From DQ towards DQG, one inequality at a time: triplet thioformaldehyde (H₂CS), (6e, 6o)

The model geometry, chosen for the triplet, is Cs, with these bond lengths in Å: C–S 1.69; each C–H 1.10. Angles: H1–C–H2 119°, H1–C–S 119°. H is the Coulomb Hamiltonian of 6 electrons in the 6 natural orbitals of a ³A″ CASSCF/cc-pVDZ solution, with 9 inner orbitals (8 a′, 1 a″) kept full. This finite model is defined by its integrals in double precision, and its lower bounds say nothing about the continuum.

Orbitals (Cs labels; main atomic weights):
1 (a′): σ(C–H); H 1s 44%, C 2s 34%
2 (a″): σ(C–H); C 2p 56%, H 1s 40%
3 (a′): π*(C–S); C 2p 84%, S 3p 12%
4 (a″): S 3p
5 (a′): σ*(C–H); H 1s 53%, C 2s 32%
6 (a″): σ*(C–H); H 1s 55%, C 2p 41%

The determinant Φ with occupations |221100⟩ and unpaired spins up lies at −436.4879 hartree. E is H's lowest triplet eigenvalue, in millihartree (mEh) from there, and −E will be called the correlation energy. Starting from the DQ lower bound, how much does each short violated inequality of type G buy?

Energy bounds are rounded outwards (lower ones down, upper ones up). The gaps and percentages that follow come from the printed numbers.

⟨H⟩ is linear in the one- and two-electron density matrices (the moments), so its minimum under conditions that every state obeys is a lower bound, here certified in interval arithmetic. The minimizing moments are called the optimum. With annihilators a, occupations n = a†a and their total N, ⟨B†B⟩ ≥ 0 for any linear combination B of monomials aa (D), a†a† (Q) or a†a (G). With S_z = S = 1, the sum rules are ⟨X(N↑ − 4)⟩ = ⟨X(N↓ − 2)⟩ = ⟨XS₊⟩ = 0 for X = 1 or a†a.

Full CI (99 ³A″ functions) gives a state Ψ with the leading weights |221100⟩ 0.978, |111111⟩ 0.0073, |201102⟩ 0.0038, |021120⟩ 0.0033, |121110⟩ 0.0027, |201120⟩ 0.0018 and occupations 1.981, 1.980, 1.000, 1.000, 0.022, 0.018. Ψ proves E ≤ −35.941 and is numerically exact, so a lower bound's gap to that is its own slack. DQ gives E ≥ −75.5, a gap of 110% of the correlation energy, and DQG gives E ≥ −37.032 (3.0%, in 0.2 s). Each step below finds a few monomials that expose a violation in the last optimum, imposes the condition on all their combinations (a small block of its matrix), and minimizes again. Progress is given as a share of the way from DQ to DQG. Moments are uncertified, and those of the DQ optimum include the occupations 1.963, 1.963, 0.999, 1.000, 0.038, 0.036.

Step 1. The optimum violates G on orbitals 3 [π*(C–S)] and 4 [S 3p]. For B = a†₃↑a₄↓, B†B = (1−n₃↑)n₄↓ = n₄↓ − n₃↑n₄↓ has the rounded mean 0.000 in Ψ, but −0.017 in that optimum. Then E ≥ −74.9, up by 0.6, and 1.6% of the way.

Step 2. The optimum violates G on orbitals 1, 2 [σ(C–H)] and 5, 6 [σ*(C–H)]. Take B₁ = a†₆↓a₂↓, B₂ = a†₅↓a₁↓ and B₃ = a†₂↑a₆↑.
rounded mean of | Ψ | after step 1
B₁†B₁ = n₂↓(1−n₆↓) = n₂↓ − n₂↓n₆↓ | 0.987 | 0.978
B₂†B₂ = n₁↓(1−n₅↓) = n₁↓ − n₁↓n₅↓ | 0.986 | 0.978
B₃†B₃ = (1−n₂↑)n₆↑ = n₆↑ − n₂↑n₆↑ | 0.007 | 0.015
B₁†B₂ = a†₂↓a₆↓a†₅↓a₁↓ = −a†₂↓a†₅↓a₆↓a₁↓ | −0.006 | 0.000
B₁†B₃ = a†₂↓a₆↓a†₂↑a₆↑ = a†₂↑a†₂↓a₆↓a₆↑ | −0.062 | −0.134
B₂†B₃ = a†₁↓a₅↓a†₂↑a₆↑ = a†₁↓a†₂↑a₆↑a₅↓ | 0.048 | 0.139
For B = B₁ − B₂ + 5B₃, the last column gives ⟨B†B⟩ = 0.978 + 0.978 + 25×0.015 − 2×0.000 − 10×0.134 − 10×0.139 = −0.399, against 1.060 in Ψ. Then E ≥ −68.5, up by 6.4, and 18% of the way.

Step 3. The optimum violates G on orbitals 5, 6 [σ*(C–H)]. Take B₁ = a†₆↑a₅↓ and B₂ = a†₅↑a₆↓.
rounded mean of | Ψ | after step 2
B₁†B₁ = n₅↓(1−n₆↑) = n₅↓ − n₅↓n₆↑ | 0.006 | 0.003
B₂†B₂ = (1−n₅↑)n₆↓ = n₆↓ − n₅↑n₆↓ | 0.005 | −0.002
B₁†B₂ = a†₅↓a₆↑a†₅↑a₆↓ = −a†₅↑a†₅↓a₆↓a₆↑ | −0.004 | −0.009
The last column's −0.002 for B₂ is already impossible, and the cross term makes it worse. For B = B₁ + B₂, ⟨B†B⟩ = 0.003 − 0.002 − 2×0.009 = −0.017, against 0.003 in Ψ. Then E ≥ −67.7, up by 0.8, and 20% of the way.

Step 4. The optimum violates G on orbitals 1, 2 [σ(C–H)] and 5, 6 [σ*(C–H)]. Take B₁ = a†₅↓a₁↓, B₂ = a†₂↓a₆↓ and B₃ = a†₁↑a₅↑.
rounded mean of | Ψ | after step 3
B₁†B₁ = n₁↓(1−n₅↓) = n₁↓ − n₁↓n₅↓ | 0.986 | 0.980
B₂†B₂ = (1−n₂↓)n₆↓ = n₆↓ − n₂↓n₆↓ | 0.007 | 0.015
B₃†B₃ = (1−n₁↑)n₅↑ = n₅↑ − n₁↑n₅↑ | 0.006 | 0.015
B₁†B₂ = a†₁↓a₅↓a†₂↓a₆↓ = a†₁↓a†₂↓a₆↓a₅↓ | 0.013 | 0.120
B₁†B₃ = a†₁↓a₅↓a†₁↑a₅↑ = a†₁↑a†₁↓a₅↓a₅↑ | −0.058 | −0.123
B₂†B₃ = a†₆↓a₂↓a†₁↑a₅↑ = −a†₁↑a†₆↓a₅↑a₂↓ | −0.001 | 0.000
For B = B₁ − 3B₂ + 3B₃, the last column gives ⟨B†B⟩ = 0.980 + 9×0.015 + 9×0.015 − 6×0.120 − 6×0.123 − 18×0.000 = −0.208, against 0.695 in Ψ. Then E ≥ −64.7, up by 3.0, and 28% of the way.

Step 5. The optimum violates G on orbitals 1, 2 [σ(C–H)] and 5, 6 [σ*(C–H)]. Take B₁ = a†₅↑a₁↑, B₂ = a†₂↑a₆↑ and B₃ = a†₂↓a₆↓.
rounded mean of | Ψ | after step 4
B₁†B₁ = n₁↑(1−n₅↑) = n₁↑ − n₁↑n₅↑ | 0.986 | 0.980
B₂†B₂ = (1−n₂↑)n₆↑ = n₆↑ − n₂↑n₆↑ | 0.007 | 0.017
B₃†B₃ = (1−n₂↓)n₆↓ = n₆↓ − n₂↓n₆↓ | 0.007 | 0.015
B₁†B₂ = a†₁↑a₅↑a†₂↑a₆↑ = a†₁↑a†₂↑a₆↑a₅↑ | 0.013 | 0.118
B₁†B₃ = a†₁↑a₅↑a†₂↓a₆↓ = a†₁↑a†₂↓a₆↓a₅↑ | 0.047 | 0.102
B₂†B₃ = a†₆↑a₂↑a†₂↓a₆↓ = −a†₂↓a†₆↑a₆↓a₂↑ | 0.001 | −0.004
For B = B₁ − 4B₂ − 4B₃, the last column gives ⟨B†B⟩ = 0.980 + 16×0.017 + 16×0.015 − 8×0.118 − 8×0.102 − 32×0.004 = −0.396, against 0.762 in Ψ. Then E ≥ −63.4, up by 1.3, and 31% of the way.

Step 6. The optimum violates G on orbitals 1, 2 [σ(C–H)] and 5, 6 [σ*(C–H)]. Take B₁ = a†₅↓a₆↓ and B₂ = a†₁↑a₂↑.
rounded mean of | Ψ | after step 5
B₁†B₁ = (1−n₅↓)n₆↓ = n₆↓ − n₅↓n₆↓ | 0.008 | 0.004
B₂†B₂ = (1−n₁↑)n₂↑ = n₂↑ − n₁↑n₂↑ | 0.008 | 0.001
B₁†B₂ = a†₆↓a₅↓a†₁↑a₂↑ = a†₁↑a†₆↓a₅↓a₂↑ | 0.004 | 0.009
In the last column the cross term's size exceeds the Cauchy–Schwarz limit √(0.004×0.001) = 0.002. For B = B₁ − B₂, ⟨B†B⟩ = 0.004 + 0.001 − 2×0.009 = −0.013, against 0.008 in Ψ. Then E ≥ −62.8, up by 0.6, and 33% of the way.

Step 7. The optimum violates G on orbitals 1 [σ(C–H)] and 3 [π*(C–S)]. For B = a†₃↑a₁↓, B†B = n₁↓(1−n₃↑) = n₁↓ − n₁↓n₃↑ has the mean 0.001 in Ψ, but −0.005 in that optimum. Then E ≥ −62.3, up by 0.5, and 34% of the way.

Step 8. The optimum violates G on orbitals 5, 6 [σ*(C–H)]. Take B₁ = a†₆↑a₆↓ and B₂ = a†₅↑a₅↓.
rounded mean of | Ψ | after step 7
B₁†B₁ = (1−n₆↑)n₆↓ = n₆↓ − n₆↑n₆↓ | 0.004 | 0.000
B₂†B₂ = (1−n₅↑)n₅↓ = n₅↓ − n₅↑n₅↓ | 0.004 | 0.000
B₁†B₂ = a†₆↓a₆↑a†₅↑a₅↓ = a†₅↑a†₆↓a₆↑a₅↓ | −0.003 | −0.006
In the last column B₁ has a mean square of about zero, which by Cauchy–Schwarz leaves no room for such a cross term. For B = B₁ + B₂, ⟨B†B⟩ = 0.000 + 0.000 − 2×0.006 = −0.012, against 0.002 in Ψ. Then E ≥ −60.9, up by 1.4, and 38% of the way.

Step 9. The optimum violates G on orbitals 4 [S 3p] and 5, 6 [σ*(C–H)]. Take B₁ = a†₅↑a₅↓ and B₂ = a†₆↑a₄↓.
rounded mean of | Ψ | after step 8
B₁†B₁ = (1−n₅↑)n₅↓ = n₅↓ − n₅↑n₅↓ | 0.0042 | 0.0027
B₂†B₂ = n₄↓(1−n₆↑) = n₄↓ − n₄↓n₆↑ | 0.0003 | 0.0000
B₁†B₂ = a†₅↓a₅↑a†₆↑a₄↓ = −a†₅↓a†₆↑a₅↑a₄↓ | 0.0008 | 0.0053
In the last column B₂ has a mean square of about zero, which by Cauchy–Schwarz leaves no room for such a cross term. For B = B₁ − B₂, ⟨B†B⟩ = 0.0027 + 0.0000 − 2×0.0053 = −0.0079, against 0.0029 in Ψ. Then E ≥ −60.7, up by 0.2, and 38% of the way.

Step 10. The optimum violates G on orbitals 1, 2 [σ(C–H)] and 5, 6 [σ*(C–H)]. Take B₁ = a†₅↓a₁↓, B₂ = a†₆↑a₂↑ and B₃ = a†₁↑a₅↑.
rounded mean of | Ψ | after step 9
B₁†B₁ = n₁↓(1−n₅↓) = n₁↓ − n₁↓n₅↓ | 0.986 | 0.982
B₂†B₂ = n₂↑(1−n₆↑) = n₂↑ − n₂↑n₆↑ | 0.987 | 0.981
B₃†B₃ = (1−n₁↑)n₅↑ = n₅↑ − n₁↑n₅↑ | 0.006 | 0.012
B₁†B₂ = a†₁↓a₅↓a†₆↑a₂↑ = −a†₁↓a†₆↑a₅↓a₂↑ | −0.001 | 0.000
B₁†B₃ = a†₁↓a₅↓a†₁↑a₅↑ = a†₁↑a†₁↓a₅↓a₅↑ | −0.058 | −0.092
B₂†B₃ = a†₂↑a₆↑a†₁↑a₅↑ = a†₁↑a†₂↑a₆↑a₅↑ | 0.013 | 0.100
For B = B₁ − B₂ + 8B₃, the last column gives ⟨B†B⟩ = 0.982 + 0.981 + 64×0.012 − 2×0.000 − 16×0.092 − 16×0.100 = −0.341, against 1.223 in Ψ. Then E ≥ −59.5, up by 1.2, and 42% of the way.

Some later steps, taken in the same way:
step | type | the block's lowest eigenvalue | E ≥ | of the way | gap over −E
15 | G | −0.0030 | −58.1 | 45% | 62%
20 | G | −0.0042 | −56.9 | 48% | 58%
30 | G | −0.0011 | −56.1 | 50% | 56%
40 | G | −0.0018 | −55.7 | 51% | 55%

At step 10, withdrawing the block of step 1, 2, 3, 4, 5, 6, 7, 8, 9 or 10 would cost under 0.1, 4.0, 2.5, 1.3, 0.7, under 0.1, 1.2, 1.2, 0.2 or 1.2 mEh. After step 40, the whole matrix still has an eigenvalue of −0.053 in G.